Exactly solvable pieces for the mixed-spin (1/2, 1) Heisenberg model on the three-dimensional Lieb lattice

Spins 1/2 (A sites) and 1 (B sites) sit on the infinite three-dimensional Lieb lattice (a simple cubic lattice with an extra site on every bond). Its 3D cell has four sites (A, B1 to B3), and B1(0,1,0) is B1 shifted by (0,1,0) cells. Each cell's six bonds are equivalent, with J = 1: A–B1, A–B1(0,1,0), A–B2, A–B2(0,0,1), A–B3, A–B3(−1,0,0).
H = Σ J Sᵢ·Sⱼ counts each bond once, with ħ = 1. Bound the ground-state energy per site, e.

Decimal bounds are rounded outwards (lower ones down, upper ones up). Gaps and percentages come from the printed numbers.

Let c be the mean of ⟨S·S⟩ over the bonds. There are 3/2 bonds per site, so e = (3/2)c. An operator inequality on a small piece, averaged over its symmetry copies, constrains c in any state. Minimizing e under such constraints gives a lower bound. A piece's sites are numbered as listed, and a sum of spins shares its letter with its quantum number.

Single bonds allow −1 ≤ c ≤ 1/2 for spins 1/2 and 1, so e ≥ −3/2, with the optimum c = −1.

Stars.
(a) On the six-arm star {A, B1, B2, B3, B1(0,1,0), B2(0,0,1), B3(−1,0,0)}, K = S₂+…+S₇ and T = S₁+K give S₁·K = (1/2)T(T+1) − (1/2)K(K+1) − 3/8, with minimum −7/2 at (K, T) = (6, 11/2) (next −3 at (5, 9/2), then −5/2 at (4, 7/2)). Its six bonds give 6c ≥ −7/2, which the last optimum's −6 violates.
By (a), e = (1/4)(6c) ≥ −7/8, now at c = −7/12.

Trial states give upper bounds.
Put B1, B2 and B3 down and A up in every cell. Then 6 of 6 bonds are antiparallel, so c = −1/2 and e ≤ −3/4 = −0.75.
On each antiparallel bond, with i up and j down, now apply exp(−2iθ SˣᵢSʸⱼ), and write s = sin θ, u = cos θ. These gates commute, and a partner of spin S shortens a site's mean spin by u^(2S). Summing 2S over a site's partners gives m = 12 (A) and 2 (B1, B2, B3). With g = uᵐ⁻¹, a gated bond's ⟨S·S⟩ is multiplied by gᵢgⱼ + s(gᵢ + gⱼ):
  c = −(1/2)u¹² − (1/2)su − (1/2)su¹¹
At s = 0.15, c ≈ −0.5765 and e ≤ −0.8647.

Each row keeps the pieces above it, except in the last column. Gaps run from the exact fractions above to the −0.8647 of the gated state, relative to its magnitude.
pieces added | inequalities kept for these pieces (the strongest for each left side) | e ≥ | gap | e ≥ from these and single bonds
single bonds | 2 | −1.5000 | 73% | −1.5000
stars | 1 | −0.8750 | 1.2% | −0.8750

So −0.8750 ≤ e ≤ −0.8647.